Casimir inequalities for a spin-½ Heisenberg strip with three sites, one triangle and one square per cell

Each cell n ∈ ℤ has spins aₙ, bₙ and cₙ of length ½ (ħ = 1), and

H = Σₙ [aₙ·bₙ + bₙ·cₙ + aₙ·cₙ + cₙ·aₙ₊₁ + cₙ·aₙ₊₂].

Bound the ground-state energy per cell, e, in exact rationals by adding angular momenta.

Bounds and percentage ranges are rounded outwards (lower ends down, upper ends up), but a fraction's decimal after ≈ is rounded to the nearest. The gap and percentages come from the printed bounds.

Averaged over n, let x = ⟨aₙ·bₙ + bₙ·cₙ⟩/2, y = ⟨aₙ·cₙ⟩, z = ⟨cₙ·aₙ₊₁⟩ and u = ⟨cₙ·aₙ₊₂⟩, so that e = 2x + y + z + u. A block here is two groups of spins, with one coupling inside each and one between them. The pairs in a group of total length A add up to [A(A + 1) − Σs(s + 1)]/2, and groups of lengths A ≥ B have a scalar product in [−B(A + 1), AB]. A block's lowest level, averaged over its images under the lattice's symmetries, is a linear inequality on the means, and a linear program combines these.

Single bonds give x ≥ −3/4, y ≥ −3/4, z ≥ −3/4 and u ≥ −3/4, so e ≥ −3/2 − 3/4 − 3/4 − 3/4 = −15/4 = −3.75.

Blocks of three spins:
- (a₁ + b₁ + c₁)² ≥ 3/4 (spin ½ or more) puts its three pairs' sum at or above (3/4 − 3×3/4)/2, so 2x + y ≥ −3/4 (the last optimum had −9/4).
- c₁·(a₂ + a₃) ≥ −½×(1 + 1), so z + u ≥ −1 (was −3/2).
Then e = (2x + y) + (z + u) ≥ −3/4 − 1 = −7/4 = −1.75. An optimal point is x = −1/8, y = −1/2, z = −1/2, u = −1/2. Such blocks of four, five or six gain nothing in x, y, z and u alone.

Bring in the uncoupled p = ⟨bₙ·aₙ₊₁ + cₙ·bₙ₊₁⟩/2, q = ⟨aₙ·aₙ₊₁ + cₙ·cₙ₊₁⟩/2, r = ⟨bₙ·aₙ₊₂ + cₙ·bₙ₊₂⟩/2 and t = ⟨aₙ·aₙ₊₂ + cₙ·cₙ₊₂⟩/2, which must cancel in the end:
- With a₁ + b₁ + a₂ + a₃ of length 0, 1 or 2, 4 c₁·(a₁ + b₁ + a₂ + a₃) + a₁·b₁ + a₁·a₂ + a₁·a₃ + b₁·a₂ + b₁·a₃ + a₂·a₃ is at least 0 − 3/2 = −3/2, −4 − 1/2 = −9/2 or −6 + 3/2 = −9/2, so 5x + 4y + 4z + 4u + p + 2q + r + t ≥ −9/2.
- With b₁ + a₂ + a₃ of length ½ or 3/2, 3 c₁·(b₁ + a₂ + a₃) + b₁·a₂ + b₁·a₃ + a₂·a₃ is at least −9/4 − 3/4 = −3 or −15/4 + 3/4 = −3, so 3x + 3z + 3u + p + q + r ≥ −3.
- With a₁ + b₁ of length 0 or 1, −2 a₂·(a₁ + b₁) + a₁·b₁ is at least 0 − 3/4 = −3/4 or −1 + 1/4 = −3/4, so x − 2p − 2q ≥ −3/4.
- With a₁ + b₁ of length 0 or 1, −2 a₃·(a₁ + b₁) + a₁·b₁ is at least 0 − 3/4 = −3/4 or −1 + 1/4 = −3/4, so x − 2r − 2t ≥ −3/4.
- With b₁ + a₂ of length 0 or 1, −2 a₃·(b₁ + a₂) + b₁·a₂ is at least 0 − 3/4 = −3/4 or −1 + 1/4 = −3/4, so p − 2q − 2r ≥ −3/4.
- With a₁ + a₃ of length 0 or 1, −2 a₂·(a₁ + a₃) + a₁·a₃ is at least 0 − 3/4 = −3/4 or −1 + 1/4 = −3/4, so −4q + t ≥ −3/4.
Then e = (19/67)(2x + y) + (12/67)(5x + 4y + 4z + 4u + p + 2q + r + t) + (19/201)(3x + 3z + 3u + p + q + r) + (21/134)(x − 2p − 2q) + (13/134)(x − 2r − 2t) + (8/201)(p − 2q − 2r) + (1/67)(−4q + t) ≥ −57/268 − 54/67 − 19/67 − 63/536 − 39/536 − 2/67 − 3/268 = −411/268 ≈ −1.5336. An optimal point is x = −93/268, y = −15/268, z = −99/268, u = −111/268, p = 3/268, q = 51/268, r = 51/268, t = 3/268.

All two-group blocks of up to six among nine consecutive spins (ordered a₁, b₁, c₁, a₂, …), with 16 unknowns, stay at −411/268. The uncoupled p, q, r and t were picked with hindsight, by trying subsets of the means in this program's certificate.

From above, take products of blocks in which two groups at full length are coupled to their least total spin. The projection theorem gives the moments, and a bond between blocks has their product. Periods of 1, 2 and 3 cells were searched.
- Single spins, repeated every cell: point a₁ up and b₁, c₁ down. Then x = (−1/4 + 1/4)/2 = 0, y = −1/4, z = −1/4 and u = −1/4, so e ≤ −3/4 = −0.75.
- Pairs, repeated every two cells: couple a₁ with b₁ to a singlet, so that ⟨a₁·b₁⟩ = −3/4; likewise c₁ with a₂; likewise b₂ with c₂. Then x = (−2×3/4 + 2×0)/4 = −3/8, y = 0, z = (−3/4 + 0)/2 = −3/8 and u = 0, so e ≤ −9/8 = −1.125.
- Up to five spins, repeated every three cells: couple a₁ with b₁ to a singlet, so that ⟨a₁·b₁⟩ = −3/4; likewise b₃ with c₃; couple c₁ + c₂ (spin 1) with a₂ + a₃ (spin 1) to a singlet, so that, for example, ⟨c₁·a₂⟩ = −1/2; point b₂ up. Then x = (−2×3/4 + 4×0)/6 = −1/4, y = (2×0 − 1/2)/3 = −1/6, z = (−2×1/2 + 0)/3 = −1/3 and u = (−1/2 + 2×0)/3 = −1/6, so e ≤ −7/6 ≈ −1.1667.

Numerically, locally translation-invariant density matrices on 11 spins certify e ≥ −1.380 (1 s for the best cluster tried), and a matrix-product state of bond dimension 32 certifies e ≤ −1.328 (2 s). The gap between the rational bounds −411/268 and −7/6 is 0.367, about 28% of |e| ≈ 1.328. By the numerical bounds, the rational lower bound's own error is 41 to 57% of that gap.

The matrix-product state has x = −0.2006, y = −0.2131, z = −0.4544, u = −0.2597, p = 0.0776, q = 0.1491, r = 0.0414 and t = 0.0703 (uncertified). Its excess over −411/268 is the sum of each inequality's slack times its multiplier:

inequality | slack | multiplier | product
2x + y ≥ −3/4 | 0.1357 | 19/67 | 0.0385
5x + 4y + 4z + 4u + p + 2q + r + t ≥ −9/2 | 0.2757 | 12/67 | 0.0494
3x + 3z + 3u + p + q + r ≥ −3 | 0.5240 | 19/201 | 0.0495
x − 2p − 2q ≥ −3/4 | 0.0960 | 21/134 | 0.0150
x − 2r − 2t ≥ −3/4 | 0.3260 | 13/134 | 0.0316
p − 2q − 2r ≥ −3/4 | 0.4466 | 8/201 | 0.0178
−4q + t ≥ −3/4 | 0.2239 | 1/67 | 0.0033

These products, from the rounded means, add up to 0.2051.

With coupling J on the u bonds, e = 2x + y + z + Ju. Leaving out the uncoupled pairs, the inequalities above give:

J | optimal x, y, z, u | e ≥
0 to 1 | −1/4, −1/4, −3/4, −1/4 | −3/2 − (1/4)J
1 to 4 | −1/4, −1/4, −1/4, −3/4 | −1 − (3/4)J